Finite-size gap criteria for a 4-state chain with a matrix-product ground state

On an infinite chain with the states |0⟩, |1⟩, |2⟩, |3⟩, Ω has amplitudes ⋯A(s₁)A(s₂)⋯, where
A(0) = [[2,2], [1,0]]
A(1) = [[2,−1], [−1,−1]]
A(2) = [[2,−2], [1,−2]]
A(3) = [[3,2], [1,3]]
In H = Σhᵢ, each h projects 2 adjacent sites on the kernel of their density matrix in Ω. Bound the bulk gap Δ.

All bounds are rounded outwards (lower ones down, upper ones up). The percentage width comes from the printed bounds, as does the percentage after “at least”, which is rounded down.

The entries of A(s₁)A(s₂) give the 2-site states that occur in Ω:
(1,1): 6|00⟩ + 2|01⟩ + 6|02⟩ + 8|03⟩ + 3|10⟩ + 5|11⟩ + 3|12⟩ + 5|13⟩ + 2|20⟩ + 6|21⟩ + 2|22⟩ + 4|23⟩ + 8|30⟩ + 4|31⟩ + 8|32⟩ + 11|33⟩
(1,2): 4|00⟩ − 4|01⟩ − 8|02⟩ + 10|03⟩ + 4|10⟩ − |11⟩ − 2|12⟩ + |13⟩ + 4|20⟩ − 2|23⟩ + 6|30⟩ − 5|31⟩ − 10|32⟩ + 12|33⟩
(2,1): 2|00⟩ + 2|01⟩ + 2|02⟩ + 3|03⟩ − 3|10⟩ − |11⟩ − 3|12⟩ − 4|13⟩ + 4|21⟩ + |23⟩ + 5|30⟩ − |31⟩ + 5|32⟩ + 6|33⟩
(2,2): 2|00⟩ − |01⟩ − 2|02⟩ + 2|03⟩ − 2|10⟩ + 2|11⟩ + 4|12⟩ − 5|13⟩ + 2|20⟩ + |21⟩ + 2|22⟩ − 4|23⟩ + 2|30⟩ − 4|31⟩ − 8|32⟩ + 11|33⟩
They span 4 of 16 dimensions. Products of length 1 span all 2×2 matrices and 2 sites have exactly 4 zero-energy states. So on any longer stretch those differ only by their end indices, and Ω is the infinite chain's only one. The range of h is the orthogonal complement, spanned by these vectors:
|00⟩ + |02⟩ − |03⟩ + |10⟩ − |11⟩ + |20⟩ − |31⟩
|00⟩ − |01⟩ − |02⟩ − |03⟩ − |20⟩ + |21⟩ + |22⟩ + |23⟩
|00⟩ + |01⟩ + |03⟩ + |11⟩ − |20⟩ − |23⟩ − |31⟩ − |33⟩
|00⟩ − |13⟩ + |22⟩ + |23⟩ + |30⟩ + |31⟩ − |32⟩ − |33⟩
|00⟩ − |03⟩ − |10⟩ + |11⟩ − |12⟩ + |13⟩ − |21⟩ − |23⟩ + |30⟩
|02⟩ + |03⟩ + |10⟩ − |11⟩ + |12⟩ − |13⟩ − |20⟩ − |21⟩ − |22⟩
|00⟩ − |02⟩ − |10⟩ + 2|11⟩ − |12⟩ + |23⟩ − |30⟩
|01⟩ + |02⟩ − |11⟩ − |12⟩ + |13⟩ − |21⟩ + |22⟩ − |23⟩ − |30⟩ + |33⟩
|00⟩ − |02⟩ − |11⟩ + |12⟩ − |22⟩ − 2|23⟩ + |31⟩ + |32⟩
2|01⟩ + |02⟩ − |12⟩ + |13⟩ + |20⟩ + |21⟩ − |30⟩ − |31⟩ − |32⟩
|03⟩ − 2|10⟩ + |12⟩ + |13⟩ − |20⟩ − |21⟩ − |22⟩ + |23⟩ − |31⟩
|00⟩ + |01⟩ − 2|02⟩ − |03⟩ − |10⟩ + |11⟩ − |21⟩ + |23⟩ + |30⟩ + |31⟩

H² is H plus anticommutators, and only those of overlapping terms can be negative. Projectors obey {h₁,h₂} ≥ −c(h₁ + h₂), where c² is the largest eigenvalue x < 1 of h₁h₂. Its distinct blocks with such an x above 0:
On the 64 states connected to |000⟩ h₁ and h₂ have ranks 48 and 48; x = 0.406
So c ≤ 0.638: H² ≥ (1 − 2c)H has coefficient −0.276 and fails.

Finite-size criteria. Let εₘ be the least nonzero level of m consecutive terms. Here ε₄ ≥ 0.2528, so for weights wⱼ the translates of (Σwⱼhⱼ)² sum to at least ε₄(Σwⱼ)²H/4, by Cauchy–Schwarz. That sum counts the products of terms n apart with weight qₙ = Σwⱼwⱼ₊ₙ. Compared with q₁H², it lacks only products of commuting terms, which are ≥ 0, and h² = h bounds its excess.
Knabe's flat weights: w = (1, 1, 1, 1), q = (4, 3, 2, 1), so 3H² + H ≥ (4²/4)·0.2528H, and Δ ≥ 0.00373.
Gosset and Mozgunov's j(m + 1 − j): w = (2, 3, 3, 2), q = (26, 21, 12, 4), so 21H² + 5H ≥ (10²/4)·0.2528H, and Δ ≥ 0.0628.

The transfer map E(X) = ΣA(s)XA(s)ᵀ is [[21,4,4,13], [5,3,3,11], [5,3,3,11], [4,2,2,14]] on X₁₁,X₁₂,X₂₁,X₂₂. From x(x − 2)(x − 10)(x − 29) = 0 its top eigenvalue is λ = 29, with left eigenvector L = [[7,2], [2,9]] and right R = [[43,17], [17,16]]. The next in modulus is 10, so the correlation length is 0.939.

One site has density matrix [[3471,444,917,5252], [444,1329,726,24], [917,726,1243,906], [5252,24,906,8834]]/14877. A single mode Σₓe^(ikx)(Oₓ − ⟨O⟩)Ω is orthogonal to Ω, so Δ is at most its energy f/S, where f and S are the Fourier sums over all x of ⟨O₀†HOₓ⟩ and of the connected Cₓ = ⟨O₀†Oₓ⟩. Cₓ and S come from unrounded values. The 9 best distinct bounds from the |s⟩⟨t|, with k the best multiple of π/2 or π/3 for each O:
O | ⟨O⟩ | C₀, C₁, C₂ | f | k | S | Δ ≤
|1⟩⟨0| | 0.0298 | 0.232, −0.00571, 0.00336 | 0.2476 − 0.05090 cos k | 0 | 0.2313 | 0.851
|1⟩⟨1| | 0.0893 | 0.0814, 0.00722, 0.000110 | 0.0997 + 0.00302 cos k | 0 | 0.0956 | 1.08
|1⟩⟨2| | 0.0488 | 0.0812, 0.00220, 0.000538 | 0.113 − 0.00771 cos k | 0 | 0.0870 | 1.22
|1⟩⟨3| | 8/4959 | 0.594, 0.0203, 0.0145 | 0.6730 − 0.08501 cos k | 0 | 0.6788 | 0.867
|2⟩⟨0| | 0.0616 | 0.230, −0.00117, 0.00194 | 0.29199 − 0.040224 cos k | 0 | 0.23312 | 1.08
|2⟩⟨2| | 0.0836 | 0.0766, −0.00222, −0.000230 | 0.101 − 0.0149 cos k | 0 | 0.0715 | 1.21
|2⟩⟨3| | 0.0609 | 0.590, 0.0167, 0.00923 | 0.7245 − 0.08444 cos k | 0 | 0.6517 | 0.983
|3⟩⟨1| | 8/4959 | 0.0893, 0.0203, 0.0145 | 0.09640 + 0.008936 cos k | 0 | 0.1743 | 0.605
|3⟩⟨2| | 0.0609 | 0.0798, 0.0167, 0.00923 | 0.08773 + 0.01102 cos k | 0 | 0.1414 | 0.699
Optimizing a plane wave of one tensor B that replaces the A's on 1, 2, 3, 4 sites (12, 48, 192, 768 parameters, 3 s) gives Δ ≤ 0.2159, 0.2157, 0.2157, 0.2157 at k = 0.

The lower bounds from each length follow. A semidefinite program also finds a γ for which H² − γH splits into positive m-term pieces and positive distant products, so Δ ≥ γ.
m | largest matrix | εₘ ≥ | Knabe | Gosset–Mozgunov | unknowns in the program | γ | seconds
2 | 64 | 0.3625 | none | none | 78 | 0.2092 | 0.05
3 | 256 | 0.2822 | none | none | 1830 | 0.2145 | 4
4 | 1024 | 0.2528 | 0.00373 | 0.0628 | – | not run | 1

So 0.2145 ≤ Δ ≤ 0.2157, a width of 0.56% of the upper bound. The level ε₄ exceeds Δ by at least 17%.

Multiplying A(2) by t and rebuilding h gives these brackets, from γ on 3 terms and B on 3 sites:
t | correlation length | Δ
1/3 | 0.922 | 0.103 to 0.109
1/2 | 0.919 | 0.146 to 0.150
1 | 0.939 | 0.214 to 0.216
2 | 1.18 | 0.181 to 0.188
3 | 1.63 | 0.102 to 0.115
So t = 1 has a larger gap than t = 1/2, despite its longer correlation length.